Contact forces on a line: energy bounds for AABBC with masses 1 : 1 : 6

Particles on a continuous line, at zero total momentum, have H = Σpᵢ²/2mᵢ − Σgᵢⱼ δ(xᵢ − xⱼ), with ħ = 1, masses m_A = 1, m_B = 1 and m_C = 6, and couplings g_AA = 2, g_AB = 2, g_AC = 1, g_BB = 1 and g_BC = 2. Like particles are bosons. Bound the bottom E of the spectrum of AABBC, and test its stability.

Bounds given as decimals are rounded outwards (lower ones down, upper ones up), and decimal values of ε down. Percentages come from the printed numbers.

Pairs. If the kinetic energy is shared out as Σaᵢⱼpᵢⱼ², with pᵢⱼ conjugate to xᵢ − xⱼ, each attractive pair contributes at least −g²/4a. With μ the reduced mass, the naive a = 1/(8μ) drops the pairs' overall motion, and Hall and Post's a = (mᵢ + mⱼ)/(2μΣm) does not. Their optimized version also mixes spectators' momenta into each pᵢⱼ (particles are numbered alphabetically). Percentages are gaps to the best upper bound, relative to its size.
The attractive pairs AA, AB, AC, BB and BC get a = (1/4, 1/4, 7/48, 1/4, 7/48) and E ≥ −4 + 4 × (−4) + 2 × (−12/7) − 1 + 2 × (−48/7) = −267/7 (108%), or a = (1/5, 1/5, 49/120, 1/5, 49/120) and E ≥ −5 + 4 × (−5) + 2 × (−30/49) − 5/4 + 2 × (−120/49) ≥ −32.38 (77%). With p₁₂ = (p₁ − p₂)/2, p₁₃ = (p₁ − p₃)/2 − (1/72)p₂ + (1/144)p₄ − (1/24)p₅, p₁₅ = (p₁ − p₅)/2 − (21/106)p₂ − (25/106)(p₃ + p₄), p₃₄ = (p₃ − p₄)/2 and p₃₅ = (p₃ − p₅)/2 − (19/94)(p₁ + p₂) − (13/47)p₄, the shares can be a = (0.4083, 0.4013, 0.1720, 0.1974, 0.3232), rounded down, and E ≥ −22.78 (24%).

Orderings. Cut space into the orderings of the particles, and split each contact's g into shares y and y′ for the two orderings that meet there. In one ordering, give the particles numbers u that step up by y from left to right. Completing the squares |∂ᵢΨ + 2mᵢuᵢΨ|², with Σmu shifted to 0, absorbs those shares and leaves the energy ε = −2[Σmu² − (Σmu)²/Σm], so E ≥ min ε. One choice is y = g/2. Another is Barta's, 2mᵢuᵢ = −∂ᵢ ln ψ for ψ = exp(−Σκᵢⱼ|xᵢ − xⱼ|) with κ = μg, and then ε is ψ's local energy. Mirror images are counted together.
Here κ = 1 (AA), 1 (AB), 6/7 (AC), 1/2 (BB) and 12/7 (BC).
ordering | ε for y = g/2 | 2mu from ψ | its ε
AABBC | −581/20 | −27/7, −13/7, −3/14, 11/14, 36/7 | −11.70
AABCB | −25 | −27/7, −13/7, −3/14, 12/7, 59/14 | −18.32
AACBB | −229/20 | −27/7, −13/7, −12/7, 45/14, 59/14 | −23.46
ABABC | −40 | −27/7, −31/14, 1/7, 11/14, 36/7 | −12.42
ABACB | −341/20 | −27/7, −31/14, 1/7, 12/7, 59/14 | −19.03
ABBAC | −106/5 | −27/7, −31/14, −17/14, 15/7, 36/7 | −15.13
ABBCA | −309/20 | −27/7, −31/14, −17/14, 24/7, 27/7 | −19.05
ABCAB | −74/5 | −27/7, −31/14, 0, 13/7, 59/14 | −20.50
ABCBA | −20 | −27/7, −31/14, 0, 31/14, 27/7 | −19.79
ACABB | −221/20 | −27/7, −24/7, −1/7, 45/14, 59/14 | −22.48
ACBAB | −449/20 | −27/7, −24/7, 17/14, 13/7, 59/14 | −19.77
BAABC | −40 | −59/14, −13/7, 1/7, 11/14, 36/7 | −13.13
BAACB | −341/20 | −59/14, −13/7, 1/7, 12/7, 59/14 | −19.74
BABAC | −146/5 | −59/14, −13/7, −17/14, 15/7, 36/7 | −15.85
BACAB | −10 | −59/14, −13/7, 0, 13/7, 59/14 | −21.21
BBAAC | −97/4 | −59/14, −45/14, 1/7, 15/7, 36/7 | −18.56
Halving is limited by ABABC, where u = (0, 1, 2, 3, 4) and E ≥ −2[110 − 30²/10] = −40 (118%). Barta's choice is limited by AACBB, and gives E ≥ −23.46 (28%).

Best shares. Maximizing min ε, with y + y′ ≥ g at each contact, is a convex problem, whose solution is rounded here. The last column compares its multipliers with the orderings' probabilities in the best one-term trial state, each rounded so that they add up to 1.
ordering | y | ε | probability
AABBC | 1, 0.95, 0.5, 0.45 | −18.57 | 0.042 / 0.056
AABCB | 1, 0.79, 0.55, 1.55 | −18.52 | 0.086 / 0.085
AACBB | 1, 0.71, 1.45, 0.5 | −18.48 | 0.092 / 0.078
ABABC | 0.97, 1.05, 0.47, 0.4 | −18.52 | 0.042 / 0.054
ABACB | 0.86, 1.21, 0.21, 1.6 | −18.58 | 0.084 / 0.082
ABBAC | 1.01, 0.5, 1.53, −0.29 | −18.51 | 0.039 / 0.047
ABBCA | 0.95, 0.5, 0.96, 1.29 | −18.55 | 0.079 / 0.073
ABCAB | 0.79, 1.11, 0.79, 1.16 | −18.53 | 0.096 / 0.088
ABCBA | 0.84, 1.04, 1.04, 0.84 | −18.47 | 0.051 / 0.045
ACABB | 1.3, 0.29, 1.5, 0.5 | −18.56 | 0.070 / 0.061
ACBAB | 1.31, 0.89, 0.5, 1.05 | −18.47 | 0.077 / 0.071
BAABC | 1.03, 1, 0.52, 0.36 | −18.55 | 0.041 / 0.053
BAACB | 1.14, 1, 0.21, 1.64 | −18.54 | 0.081 / 0.080
BABAC | 0.99, 0.59, 1.48, −0.31 | −18.49 | 0.039 / 0.045
BACAB | 1.21, 0.79, 0.79, 1.21 | −18.50 | 0.045 / 0.043
BBAAC | 0.5, 1.41, 1, −0.3 | −18.45 | 0.036 / 0.039
So E ≥ −18.58, and with six decimals in y, E ≥ −18.52 (0.98%, 0.1 s).

Upper bounds. The state exp(−Σ c × gap between neighbours) is continuous if each rate c depends only on the two groups that the gap separates, and an ordering then has weight Π1/c, as does its mirror image.
Barta's ψ has c = 27/7 (A|ABBC), 59/14 (B|AABC), 36/7 (C|AABB), 40/7 (AA|BBC), 85/14 (AB|ABC), 51/7 (AC|ABB), 52/7 (BB|AAC) and 83/14 (BC|AAB), and the weighted mean of its unrounded ε gives E ≤ −18.08. Rates (3.9, 4, 6.1, 5.9, 6.1, 7.5, 7.1, 6.5) give −18.27, and a sum of six such terms gives −18.34 (11 s).

Result. The same method bounds the fragments, whose energies are the break-up thresholds. For the whole cluster, −18.52 ≤ E ≤ −18.34. The thresholds obey E(ABBC) ≥ −9.68, E(AABC) ≥ −9.26, E(AABB) ≥ −8.52 and E(AAB) + E(BC) ≥ −5.72, and the rest are no lower than the last, so AABBC is stable by at least 8.6.